Bottom of the lowest band, from local energies, in a tetragonal lattice with space group P4₂nm

A particle in the infinite continuum has H = −∇² + V, where

V = 0.4 C₁ − 0.3 C₂ + 0.6 C₃
C₁ = cos x cos z + cos y cos z
C₂ = cos x sin z + cos y sin z
C₃ = sin x sin y cos z

The coordinates are the phases bᵢ·r of the cell's reciprocal basis, so ∇² = ∂x² + ∂y² + 0.75∂z², with energies in units of ħ²b₁²/2m. Reciprocal vectors G = (h, j, l) have integer entries, and |G|² = h² + j² + 0.75l². Bound the least energy E₀, which is measured from V's mean.

Bounds and percentage ranges are rounded outwards (lower limits down, upper ones up). Percentages come from the printed numbers.

Term by term V ≥ −(0.4×2 + 0.3×2 + 0.6×1) = −2, and subdividing the cell proves V ≥ v = −1.01. To improve on E₀ ≥ −1.01, write H = (∇ + ∇S)†·(∇ + ∇S) + ε, with S real and periodic. Here ε = V + ∇²S − |∇S|² is the local energy of exp(−S). The first term is nonnegative and annihilates exp(−S), so min ε ≤ E₀ ≤ max ε (Barta).

Build S from C₁, C₂ and C₃. Each symmetrized wave C below has −∇²C = tC, so its coefficient in ∇Cᵢ·∇Cⱼ is that in CᵢCⱼ times (tᵢ + tⱼ − t)/2.

wave | t | size at most
C₁ | 1.75 | 2
C₂ | 1.75 | 2
C₃ | 2.75 | 1
C₄ = cos x cos y | 2 | 1
C₅ = cos 2z | 3 | 1
C₆ = sin 2z | 3 | 1
C₇ = cos 2x + cos 2y | 4 | 2
C₈ = sin 2x sin y + sin x sin 2y | 5 | 2
C₉ = cos x cos y cos 2z | 5 | 1
C₁₀ = cos x cos y sin 2z | 5 | 1
C₁₁ = cos 2x cos 2z + cos 2y cos 2z | 7 | 2
C₁₂ = cos 2x sin 2z + cos 2y sin 2z | 7 | 2
C₁₃ = cos 2x cos 2y | 8 | 1
C₁₄ = sin 2x sin y cos 2z + sin x sin 2y cos 2z | 8 | 2
C₁₅ = sin 2x sin y sin 2z + sin x sin 2y sin 2z | 8 | 2
C₁₆ = cos 2x cos 2y cos 2z | 11 | 1

C₁² = 1/2 + C₄ + (1/2) C₅ + (1/4) C₇ + C₉ + (1/4) C₁₁, so |∇C₁|² = 7/8 + (3/4) C₄ + (1/8) C₅ − (1/16) C₇ − (3/4) C₉ − (7/16) C₁₁
C₁C₂ = (1/2) C₆ + C₁₀ + (1/4) C₁₂, so ∇C₁·∇C₂ = (1/8) C₆ − (3/4) C₁₀ − (7/16) C₁₂
C₁C₃ = (1/4) C₈ + (1/4) C₁₄, so ∇C₁·∇C₃ = −(1/16) C₈ − (7/16) C₁₄
C₂² = 1/2 + C₄ − (1/2) C₅ + (1/4) C₇ − C₉ − (1/4) C₁₁, so |∇C₂|² = 7/8 + (3/4) C₄ − (1/8) C₅ − (1/16) C₇ + (3/4) C₉ + (7/16) C₁₁
C₂C₃ = (1/4) C₁₅, so ∇C₂·∇C₃ = −(7/16) C₁₅
C₃² = 1/8 + (1/8) C₅ − (1/8) C₇ − (1/8) C₁₁ + (1/8) C₁₃ + (1/8) C₁₆, so |∇C₃|² = 11/32 + (5/32) C₅ − (3/32) C₇ + (3/32) C₁₁ − (5/32) C₁₃ − (11/32) C₁₆

For S = s₁C₁ + s₂C₂ + s₃C₃, ε has mean −0.875 s₁² − 0.875 s₂² − 0.34375 s₃², and its terms include C₁ times 0.4 − 1.75 s₁, C₂ times −0.3 − 1.75 s₂ and C₃ times 0.6 − 2.75 s₃.

The coefficients 8/35, −6/35 and 12/55 would make ∇²S cancel V. Tuned for a term-by-term estimate, S = 0.22 C₁ − 0.17 C₂ + 0.22 C₃ gives
ε = −0.084275 + 0.015 C₁ − 0.0025 C₂ − 0.005 C₃ − 0.057975 C₄ − 0.01 C₅ + 0.00935 C₆ + 0.00936875 C₇ + 0.00605 C₈ + 0.014625 C₉ − 0.0561 C₁₀ + 0.00399375 C₁₁ − 0.032725 C₁₂ + 0.0075625 C₁₃ + 0.04235 C₁₄ − 0.032725 C₁₅ + 0.0166375 C₁₆.
The waves add up to at most 0.46668 in size, so E₀ ≥ −0.5510.

Tuned for the true minimum, S = 0.2 C₁ − 0.15 C₂ + 0.19 C₃ gives
ε = −0.067096875 + 0.05 C₁ − 0.0375 C₂ + 0.0775 C₃ − 0.046875 C₄ − 0.007828125 C₅ + 0.0075 C₆ + 0.007290625 C₇ + 0.00475 C₈ + 0.013125 C₉ − 0.045 C₁₀ + 0.004271875 C₁₁ − 0.02625 C₁₂ + 0.005640625 C₁₃ + 0.03325 C₁₄ − 0.0249375 C₁₅ + 0.012409375 C₁₆.
At (0, 0, π/2), ε ≈ −0.1950, and subdivision proves −0.2084 ≤ ε ≤ 0.126 everywhere.

Since min ε is concave in S, it can be maximized numerically, and then proved by subdivision. The listed waves join S in order of their terms' sizes in the last ε above. The shortfall is measured from the upper end of −0.08829 ≤ E₀ ≤ −0.08828, which Ritz's method and a Schur complement give in 632 fully symmetric functions (the ground state is positive, so it has that symmetry).

waves in S | rounded coefficients of C₁, C₂, C₃ | E₀ ≥ | relative shortfall | time
C₁, C₂ and C₃ | 0.20, −0.15, 0.19 | −0.2083 | 136% | 76 ms
+ C₁₂, C₁₄ | 0.21, −0.16, 0.21 | −0.1638 | 86% | 0.3 s
+ C₄, C₁₀, C₁₅ | 0.23, −0.17, 0.21 | −0.1251 | 42% | 0.6 s
+ C₅, C₆, C₇, C₈, C₉, C₁₁, C₁₃, C₁₆ | 0.23, −0.17, 0.21 | −0.1044 | 18% | 2.5 s
+ 16 more from the previous row's ε | 0.23, −0.17, 0.22 | −0.0930 | 5.3% | 1.1 s

Second-order perturbation theory gives −0.4²×(1/2)/1.75 − 0.3²×(1/2)/1.75 − 0.6²×(1/8)/2.75 ≈ −0.08779, which is provably too high, by 0.55% to 0.57% of |E₀|.

Scale V by λ, and compare the first row's bound and relative shortfall with those of the Schur complement on the 6 functions of least t, which lowers λV among the rest to a floor proved afresh for each λ. Barta's bounds use the unrounded coefficients.

λ | E₀ at most | floor of λV | rounded coefficients in S | Barta | Schur
0.25 | −0.00548940 | −0.251 | 0.056, −0.042, 0.054 | −0.01510 (175%) | −0.00548999 (0.011%)
1 | −0.08828 | −1.01 | 0.20, −0.15, 0.19 | −0.2083 (136%) | −0.08900 (0.82%)
4 | −1.32 | −4.01 | 0.53, −0.40, 0.51 | −1.86 (41%) | −1.94 (47%)
16 | −10.30 | −16.1 | 1.2, −0.89, 1.2 | −11.03 (7.1%) | −16.1 (56%)

Barta's bound is the higher only at λ = 4 and 16.